Slicing a valley into transverse oscillators

(a) A particle in two dimensions has H = −∇² + V with V = x⁴/2 + x² + (x² + 3)²y² (ħ²/2m = 1). E₀ is its lowest energy. Bound E₀ from below by solving for y at fixed x, and from above by a trial state.
(b) As in (a), with V = x⁴/2 + x² + (2x² + 3)²y².
(c) As in (a), with V = x⁴/2 + x² + (3x² + 3)²y².

Bounds are rounded outwards (lower ones down, upper ones up). Gaps and percentages come from the rounded numbers as printed.

(a) At fixed x the y oscillator has energy at least x² + 3. So E₀ is at least the lowest level of a particle on the line, for which now V = x⁴/2 + 2x² + 3. Its ground state is even, so work on x > 0. For real W(x), integrating ‖ψ′ + Wψ‖² by parts gives H = A†A + U, with A = d/dx + W and U = V + W′ − W² (W(0) = 0 leaves no boundary term). As A†A ≥ 0, E₀ ≥ inf U, and a number lies under U if the difference can be written with no negative term.

With W = ax, U = x⁴/2 + (2 − a²)x² + a + 3, and inf U is largest near a = 1.53. For W = 3x/2,
  W′ = 3/2 and W² = 9x²/4
  U = x⁴/2 − x²/4 + 9/2
  U − 143/32 = x⁴/2 − x²/4 + 1/32 = (1/2)(x² − 1/4)² ≥ 0
so E₀ ≥ 143/32 > 4.468.

With W = bx² + ax, U = (1/2 − b²)x⁴ − 2abx³ + (2 − a²)x² + 2bx + a + 3, and inf U is largest near a = 1.52 and b = 0.121. For W = x²/8 + 38x/25,
  W′ = x/4 + 38/25 and W² = x⁴/64 + 19x³/50 + 1444x²/625
  U = 31x⁴/64 − 19x³/50 − 194x²/625 + x/4 + 113/25
  U − 113/25 = 31x⁴/64 − 19x³/50 − 194x²/625 + x/4 = x(x − 4/5)²(31x/64 + 25/64) + 7x³/1600 + 23x²/5000 ≥ 0
so E₀ ≥ 113/25 = 4.52.

Upper bound, in the plane. Under ψ², let x and y be independent Gaussians with variances α and β, and means 0. The Gaussian has ⟨H⟩ = 1/(4α) + 1/(4β) + 3α²/2 + α + β(3α² + 6α + 9), and α = 3/10 and β = 3/20 give E₀ ≤ 5/6 + 5/3 + 87/200 + 3321/2000 = 9191/2000 < 4.596.

So 4.520 ≤ E₀ ≤ 4.596, a gap of 1.7% of the zero-point energy. Numerically (uncertified) E₀ ≈ 4.5726. On the same scale the lower bounds 4.468 and 4.520 miss it by 2.3% and 1.2%, and the upper by 0.51%. The problem on the line has its level near 4.5652, so slicing causes 14% of the best lower bound's miss.

(b) At fixed x the y oscillator has energy at least 2x² + 3. So E₀ is at least the lowest level of a particle on the line, for which now V = x⁴/2 + 3x² + 3.

With W = ax, U = x⁴/2 + (3 − a²)x² + a + 3, and inf U is largest near a = 1.81. For W = 9x/5,
  W′ = 9/5 and W² = 81x²/25
  U = x⁴/2 − 6x²/25 + 24/5
  U − 2982/625 = x⁴/2 − 6x²/25 + 18/625 = (1/2)(x² − 6/25)² ≥ 0
so E₀ ≥ 2982/625 > 4.771.

With W = bx² + ax, U = (1/2 − b²)x⁴ − 2abx³ + (3 − a²)x² + 2bx + a + 3, and inf U is largest near a = 1.81 and b = 0.0971. For W = 3x²/32 + 29x/16,
  W′ = 3x/16 + 29/16 and W² = 9x⁴/1024 + 87x³/256 + 841x²/256
  U = 503x⁴/1024 − 87x³/256 − 73x²/256 + 3x/16 + 77/16
  U − 24/5 = (x − 3/4)²(503x²/1024 + 53x/135 + 1/45) + 1211x³/276480 + 1279x²/245760 ≥ 0
so E₀ ≥ 24/5 = 4.8.

Upper bound, in the plane. The Gaussian has ⟨H⟩ = 1/(4α) + 1/(4β) + 3α²/2 + α + β(12α² + 12α + 9), and α = 1/4 and β = 3/20 give E₀ ≤ 1 + 5/3 + 11/32 + 153/80 = 2363/480 < 4.923.

So 4.800 ≤ E₀ ≤ 4.923, a gap of 2.5% of the zero-point energy. Numerically (uncertified) E₀ ≈ 4.8617. On the same scale the lower bounds 4.771 and 4.800 miss it by 1.9% and 1.3%, and the upper by 1.3%. The problem on the line has its level near 4.8413, so slicing causes 33% of the best lower bound's miss.

(c) At fixed x the y oscillator has energy at least 3x² + 3. So E₀ is at least the lowest level of a particle on the line, for which now V = x⁴/2 + 4x² + 3.

With W = ax, U = x⁴/2 + (4 − a²)x² + a + 3, and inf U is largest near a = 2.06. For W = 41x/20,
  W′ = 41/20 and W² = 1681x²/400
  U = x⁴/2 − 81x²/400 + 101/20
  U − 803/160 = x⁴/2 − 81x²/400 + 1/32 = (1/2)(x² − 1/4)² + 19x²/400 ≥ 0
so E₀ ≥ 803/160 > 5.018.

With W = bx² + ax, U = (1/2 − b²)x⁴ − 2abx³ + (4 − a²)x² + 2bx + a + 3, and inf U is largest near a = 2.06 and b = 0.0813. For W = x²/16 + 33x/16,
  W′ = x/8 + 33/16 and W² = x⁴/256 + 33x³/128 + 1089x²/256
  U = 127x⁴/256 − 33x³/128 − 65x²/256 + x/8 + 81/16
  U − 1939/384 = (x − 2/3)²(127x²/256 + 155x/384 + 41/2304) + (53/1152)(x − 1/3)² ≥ 0
so E₀ ≥ 1939/384 > 5.049.

Upper bound, in the plane. The Gaussian has ⟨H⟩ = 1/(4α) + 1/(4β) + 3α²/2 + α + β(27α² + 18α + 9), and α = 1/5 and β = 1/8 give E₀ ≤ 5/4 + 2 + 13/50 + 171/100 = 261/50 = 5.22.

So 5.049 ≤ E₀ ≤ 5.220, a gap of 3.3% of the zero-point energy. Numerically (uncertified) E₀ ≈ 5.1200. On the same scale the lower bounds 5.018 and 5.049 miss it by 2.0% and 1.4%, and the upper by 2.0%. The problem on the line has its level near 5.0854, so slicing causes 49% of the best lower bound's miss.